A Peierls distortion of the spinless t–V model on a chain with four-rings, hexagons and four sites per cell at n = 1/2

Spinless fermions move on an infinite one-dimensional lattice with sites A, B, C and D in each cell. Each cell's bonds, with the far end's cell offset in brackets, are of two types:
  α: A–C, A–D, B–C, B–D
  β: C–D(1), D–C(1)
Coordination numbers are 2 for A and B, and 4 for C and D.

  H = Σ_bonds [−t T_ij + V q_i q_j],

with T_ij = c†_i c_j + h.c. and q_i = n_i − ½. Here t = 1 and V = 1.5. There are n = 1/2 fermions per site, or 2 per cell, and e is the ground-state energy per site. A static distortion multiplies t by 1 + u on A–C and B–D, and by 1 − u on A–D and B–C, at an elastic cost Ku² per site, with |u| ≤ 1. For which K does the minimum of Φ = e(u) + Ku² provably lie at u ≠ 0, and where?

Bounds on e, Φ and |u| are rounded outwards (lower ones down, upper ones up), and the limits on K down. Gaps come from the printed numbers.

Lower bounds come from Anderson's argument. In a symmetry-averaged state equivalent terms have equal means, so one cell of H has the same mean as any cluster operator h with the same total coefficient for each type of term. That mean is at least the lowest level of h over all particle numbers. The equivalent sites are A ~ B and C ~ D. At u ≠ 0 only the symmetries that keep the distortion count, so some types split. The coefficients are optimized on the sites C0 A1 B1 C1 D1 C2, and then on A0 B0 C0 D0 A1 B1 C1 D1 A2 B2 C2 D2 C3, in 5 s a point. Sites are named by position, so B1 is site B of cell 1. Upper bounds are from matrix-product states of bond dimension up to 56. The gap between the two is given relative to the energy 0.9127 that the undistorted trial state gains over uncorrelated sites, filled at random. These have energy 0.

At u = 0, with sites numbered from 1 as listed, the coefficients on six sites round to
  h = −1.16(T_24 + T_34)/2 − 2.84(T_25 + T_35)/2 − 2(T_15 + T_56)/2 + 0.01(q_2 q_4 + q_3 q_4)/2 + 5.99(q_2 q_5 + q_3 q_5)/2 + 3(q_1 q_5 + q_5 q_6)/2.
With 0, 1, 2, … fermions the lowest levels are about 2.25, −3.59, −3.920, −3.65, −3.920, −3.59, 2.25. The proved minimum gives e ≥ −3.9196/4 = −0.9799.

At u = 0.5, the coefficients on six sites round to
  h = −0.55 T_24 − 2.45 T_35 − 0.67 T_25 − 0.33 T_34 − 2(T_15 + T_56)/2 − 0.56 q_2 q_4 + 3.56 q_3 q_5 + 2.79 q_2 q_5 + 0.21 q_3 q_4 + 3(q_1 q_5 + q_5 q_6)/2.
The levels are about 2.25, −4.19, −4.321, −4.16, −4.321, −4.19, 2.25. The proved minimum gives e ≥ −4.3211/4 ≥ −1.0803.

The table's other lower bounds, including all those on 13 sites, come from separate certificates that are not shown. Unless stated otherwise, what follows uses the better lower bound in each row.
u | lower bound, 6 sites | lower bound, 13 sites | upper bound | gap
0 | −0.9799 | −0.9243 | −0.9127 | 1.3%
0.1 | −0.9848 | −0.9300 | – | –
0.2 | −0.9986 | −0.9473 | −0.9325 | 1.6%
0.3 | −1.0202 | −0.9743 | −0.9616 | 1.4%
0.4 | −1.0480 | −1.0082 | −0.9992 | 0.99%
0.5 | −1.0803 | −1.0465 | −1.0401 | 0.70%
0.6 | −1.1162 | −1.0876 | −1.0829 | 0.51%
0.8 | −1.1954 | −1.1751 | −1.1722 | 0.32%
1 | −1.2825 | −1.2665 | – | –

The lattice distorts if some trial state has Φ below the lower bound at u = 0:
  u = 0.2: (−0.9243 + 0.9325)/0.2² proves it for K < 0.205
  u = 0.3: (−0.9243 + 0.9616)/0.3² proves it for K < 0.414
  u = 0.4: (−0.9243 + 0.9992)/0.4² proves it for K < 0.468
  u = 0.5: (−0.9243 + 1.0401)/0.5² proves it for K < 0.463
  u = 0.6: (−0.9243 + 1.0829)/0.6² proves it for K < 0.440
  u = 0.8: (−0.9243 + 1.1722)/0.8² proves it for K < 0.387
So u ≠ 0 for every K < 0.468. The bound from six sites would reach K < 0.300. If the trial energy at u = 0 were exact, the limit would be 0.543.

A symmetry reverses u, and e is concave in u since H is linear in it. So between grid points e lies above the chords of the lower bounds. At K = 0.37 the best trial state has Φ ≤ −1.0829 + 0.37 × 0.6² ≤ −0.9497.
range of u | slope of the chord | Φ is at least | verdict
0 to 0.1 | −0.057 | −0.9265 | excluded
0.1 to 0.2 | −0.173 | −0.9325 | excluded
0.2 to 0.3 | −0.27 | −0.9410 | excluded
0.3 to 0.4 | −0.339 | −0.9490 | excluded
0.4 to 0.5 | −0.383 | −0.9540 | possible
0.5 to 0.6 | −0.411 | −0.9552 | possible
0.6 to 0.8 | −0.4375 | −0.9544 | possible
0.8 to 1 | −0.457 | −0.9383 | excluded
Solving for the crossings, and rounding outwards, leaves 0.4 ≤ |u| ≤ 0.71.

At K = 0.26, u = 0.8 gives Φ ≤ −1.0058, which leaves 0.72 ≤ |u| ≤ 1. At K = 0.7, u = 0 gives Φ ≤ −0.9127, which leaves |u| ≤ 0.3. At K = 2, u = 0 gives Φ ≤ −0.9127, which leaves |u| ≤ 0.1.